Local-energy lower bounds in the S sector of charges −1, −1, +1 with masses 2, 1, 1

Particles 1, 2 and 3 have charges −1, −1, +1 and masses 2, 1, 1, and move in continuous space. With ħ = 1,
H = p₁²/4 + p₂²/2 + p₃²/2 − 1/r₁ − 1/r₂ + 1/r₁₂,
where r₁ and r₂ are measured from particle 3 and p₃ = −p₁ − p₂.
The S sector has L = 0 and even parity. Its continuum starts at E∞ = −1/3, the 1s energy of the pair (1, 3), whose reduced mass is 2/3. Bound the bottom E₁ of its spectrum from below without knowing any higher level, with gaps relative to |E∞|.

Bounds are rounded outwards (lower ones down, upper ones up). Gaps come from the printed numbers, as does the final percentage, which is rounded up.

Barta's inequality. Take φ = exp(−S), which needn't be normalizable. Writing ψ = φf gives ⟨H⟩ = ∫ |φ|² Σᵢ|∇ᵢf|²/(2mᵢ) + ⟨Hφ/φ⟩, so E₁ is at least the infimum of the local energy Hφ/φ = V + Σᵢ(ΔᵢS − |∇ᵢS|²)/(2mᵢ). The poles of the potential V cancel if S's slope in each distance is exactly that pair's reduced mass times its attraction, here (2/3) × 1, 0.5 × 1 and −(2/3) × 1. That gives S₀ = (2/3)r₁ + 0.5r₂ − (2/3)r₁₂ and, with θᵢ the angle at particle i,
Hφ/φ = −11/12 + (2/9) cos θ₁ + (1/3) cos θ₂ − (1/3) cos θ₃.
This is least on a straight line, since a stationary triangle would need all three cosines' coefficients to share a strict sign. With particle 1, 2 or 3 in the middle it is −41/36, −49/36 or −1/36, so E₁ ≥ −49/36. Dropping the repulsion and p₃² gives −1.5, which is worse. From above, 126 Hylleraas terms reach only −0.333283, so the bound is E₁ ≤ E∞ ≤ −0.33333.

Cubic corrections. Take S = S₀ + P/(ℓ² + r₁² + r₂²) with ℓ = 4, where the cubic P leaves those slopes unchanged wherever two particles meet. Hφ/φ is concave in P, so the best P solves a convex problem. Its terms were dropped one at a time, always the one least missed on a sample of triangles. The table admits them in the reverse order, and gives the best bound so far:
term added | E₁ ≥ | gap/|E∞|
r₁₂² | −49/36 | 3.1
r₁(r₂² − r₁₂²) | −1.141 | 2.4
r₂(r₁² − r₁₂²) | −0.938 | 1.8
r₂³ | −0.9 | 1.7
r₁³ | −0.869 | 1.6
r₁₂³ | −0.845 | 1.5
[r₁r₂(r₁ + r₂ − r₁₂) + r₁₂(r₁² + r₂²)/2] | −0.677 | 1.0
r₂² | −0.651 | 0.95
r₁² | −0.63 | 0.89
r₁₂(r₁² − r₂²) | −0.627 | 0.88
With all the terms, ℓ = 0.7 gives −0.824, ℓ = 2 gives −0.692, ℓ = 9 gives −0.777 and ℓ = 20 gives −1.029.

Certificates. Clearing denominators turns Hφ/φ − E into a polynomial of degree 11, and its Bernstein coefficients are checked to be nonnegative on boxes of size and shape that cover all triangles, however large. With P's coefficients rounded, which can cost a little,
P = 2r₁₂² − 0.34r₁(r₂² − r₁₂²) − 0.12r₂(r₁² − r₁₂²) proves E₁ ≥ −0.952;
P = 2.5r₁₂² − 0.57r₁³ − 0.57r₂³ − 0.58r₁₂³ − 0.86r₁(r₂² − r₁₂²) − 0.82r₂(r₁² − r₁₂²) + 0.94[r₁r₂(r₁ + r₂ − r₁₂) + r₁₂(r₁² + r₂²)/2] proves E₁ ≥ −0.686;
P = r₁² + r₂² + 2.1r₁₂² − 0.6r₁³ − 0.63r₂³ − 0.51r₁₂³ − 0.76r₁(r₂² − r₁₂²) − 0.72r₂(r₁² − r₁₂²) + 0.85[r₁r₂(r₁ + r₂ − r₁₂) + r₁₂(r₁² + r₂²)/2] proves E₁ ≥ −0.634. On a few triangles, the local energy of S₀ compares as follows with that for the last P, whose three parts use the unrounded slopes:
r₁, r₂, r₁₂ | Hφ/φ for S₀ | S's three slopes | V | terms linear in S | quadratic term | Hφ/φ
1, 2, 1 | −1.14 | 0.695, 0.391, −0.310 | −0.50 | 0.98 | −0.84 | −0.36
1, 2, 3 | −0.03 | 0.804, 0.546, −0.0736 | −1.167 | 1.683 | −0.278 | 0.238
1, 5, 6 | −0.03 | 0.794, 0.101, 0.0295 | −1.033 | 1.185 | −0.418 | −0.266
2, 1, 1 | −1.36 | 0.579, 0.520, −0.306 | −0.50 | 1.05 | −0.96 | −0.41
2, 3, 4 | −0.39 | 0.674, 0.291, 0.0983 | −0.58 | 0.45 | −0.43 | −0.56
4, 5, 1 | −1.14 | 0.549, 0.122, −0.379 | 0.550 | −0.222 | −0.474 | −0.146
5, 2, 4 | −1.03 | 0.168, 0.449, 0.179 | −0.450 | 0.468 | −0.285 | −0.267
6, 8, 10 | −0.52 | 0.459, −0.0802, 0.170 | −0.19 | −0.04 | −0.20 | −0.43

What holds the cubic bound down at ℓ = 4. The dual optimum (uncertified) is a distribution over the triangles where Hφ/φ is least. Each row merges nearby triangles and shows the heaviest:
weight | r₁, r₂, r₁₂
46% | 2.85, 3.74, 5.53
20% | 1.19, 1.19, ≈ 0 (flat)
17% | infinitely large, as 1.00 : 1.00 : ≈ 0 (flat)
7% | ≈ 0, 3.60, 3.60 (flat)
5% | infinitely large, as 1.00 : ≈ 0 : 1.00 (flat)
3% | 2.74, ≈ 0, 2.74 (flat)
2% | all others

Higher degrees. Take S = S₀ + P/(ℓ² + r₁² + r₂²)ⁿ, with P of degree 2n + 1 and ℓ from a coarse scan:
n | coefficients | ℓ | E₁ ≥ | gap/|E∞| | seconds
1 | 10 | 4 | −0.627 | 0.88 | 0.4
2 | 40 | 4 | −0.3661 | 0.098 | 5
3 | 98 | 4 | −0.33543 | 0.0063 | 50
So −0.33543 ≤ E₁ ≤ −0.33333. That doesn't decide whether particle 2 binds, but any binding is under 0.63% of |E∞|.